The Neumann gap of a polyomino of 21 squares

· · · · · A ·
· · · · B C ·
· · · D E F ·
· G H I J K L
M N O P · Q ·
R S T U · · ·

With ∂ψ/∂n = 0 on the boundary of these 21 unit squares, the continuum −∇² has λ₁ = 0. Bound λ₂. Where does the comparison with a graph lose?

Bounds are rounded outwards (lower ones down, upper ones up). Widths come from the printed bounds.

Let m be the mean of ψ on a square. Over adjacent pairs, Σ(m − m′)² ≤ ∫|∇ψ|², and the variance within the squares is at most ∫|∇ψ|²/π². Adding the variances between and within them gives 1/λ₂ ≤ 1/a + 1/π², where a is the gap of the squares' graph Laplacian.

Dropping CF, EJ, FK, NO, OP, RS, ST and TU leaves a tree. Join every pair of squares by its path. By Cauchy–Schwarz, 21/a is at most the largest total length of the paths through one link.

link | smaller side | sizes | each side's summed distances to it | total length
HI | GHMNORST | 8, 13 | 16, 30 | 8×13 + 13×16 + 8×30 = 552
DI | ABCDEF | 6, 15 | 12, 36 | 6×15 + 15×12 + 6×36 = 486
DE | ABCEF | 5, 16 | 7, 51 | 5×16 + 16×7 + 5×51 = 447
GH | GMNRS | 5, 16 | 8, 46 | 5×16 + 16×8 + 5×46 = 438
GN | MNRS | 4, 17 | 4, 62 | 4×17 + 17×4 + 4×62 = 384
IJ | JKLQ | 4, 17 | 5, 45 | 4×17 + 17×5 + 4×45 = 333
BE | ABC | 3, 18 | 3, 68 | 3×18 + 18×3 + 3×68 = 312
JK | KLQ | 3, 18 | 2, 62 | 3×18 + 18×2 + 3×62 = 276
BC | AC | 2, 19 | 1, 86 | 2×19 + 19×1 + 2×86 = 229
MN | MR | 2, 19 | 1, 80 | 2×19 + 19×1 + 2×80 = 217
HO | OT | 2, 19 | 1, 56 | 2×19 + 19×1 + 2×56 = 169
IP | PU | 2, 19 | 1, 51 | 2×19 + 19×1 + 2×51 = 159
AC | A | 1, 20 | 0, 105 | 20 + 105 = 125
MR | R | 1, 20 | 0, 99 | 20 + 99 = 119
NS | S | 1, 20 | 0, 82 | 20 + 82 = 102
KL | L | 1, 20 | 0, 81 | 20 + 81 = 101
KQ | Q | 1, 20 | 0, 81 | 20 + 81 = 101
OT | T | 1, 20 | 0, 75 | 20 + 75 = 95
EF | F | 1, 20 | 0, 73 | 20 + 73 = 93
PU | U | 1, 20 | 0, 70 | 20 + 70 = 90

So a ≥ 7/184 and λ₂ ≥ 0.0378. The full Laplacian has the diagonal (1, 2, 3, 2, 4, 3, 2, 3, 4, 3, 4, 1, 2, 4, 4, 3, 1, 2, 3, 3, 2). With 0.115 taken off it, the pivots are 0.885, 1.89, 1.22, 1.89, 2.59, 1.28, 1.89, 2.35, 2.75, 1.62, 1.61, 0.263, 1.89, 2.65, 2.59, 0.733, −4.63, 1.23, 1.18, 1.09, 0.019. Only Q's is negative, so a > 0.115 and λ₂ ≥ 0.113. From above, try a bilinear ψ with these corner values:

  ·   ·   ·   ·   · −23 −23   ·
  ·   ·   ·   · −19 −21 −22   ·
  ·   ·   ·  −7 −13 −18 −20   ·
  ·  17  14   1  −8 −15 −20 −22
 23  20  15   9   0 −16 −20 −22
 24  22  19  14  12 −20 −19   ·
 24  23  20  17  15   ·   ·   ·

Summed from A to U, ∫|∇ψ|² = (16 + 204 + 52 + 600 + 316 + 96 + 124 + 712 + 870 + 948 + 124 + 24 + 52 + 154 + 304 + 664 + 52 + 16 + 60 + 124 + 78)/6 = 2795/3, ∫ψ² = (17830 + 11442 + 14788 + 1938 + 6718 + 12036 + 9862 + 3766 + 444 + 3876 + 11404 + 15888 + 17848 + 13072 + 7462 + 3076 + 12676 + 19468 + 15906 + 11086 + 7608)/36 = 109097/18 and ∫ψ = 5/4. Without its mean, ψ gives λ₂ ≤ 0.154. On triangles of diameter h, Crouzeix–Raviart elements with Liu's correction, and conforming linear ones, give these lower and upper bounds:

h | edges | lower | upper | width/upper | time
1 | 140 | 0.124 | 0.156 | 21% | 10 ms
1/2 | 532 | 0.132 | 0.145 | 9.0% | 20 ms
1/4 | 2072 | 0.1360 | 0.1408 | 3.4% | 50 ms
1/8 | 8176 | 0.1374 | 0.1393 | 1.4% | 0.4 s (also bounding λ₃ to λ₆)

Test each step on an accurate normalized trial state, of energy 0.1383 (uncertified). Its Σ(m − m′)² is 0.116, which is 84% of that energy. Its means carry 99.0% of the norm, and their Rayleigh quotient on the graph is 0.117, against a ≈ 0.116. The largest jumps in m are 0.14 at IJ, 0.12 at HI, 0.11 at IP and 0.096 at JK.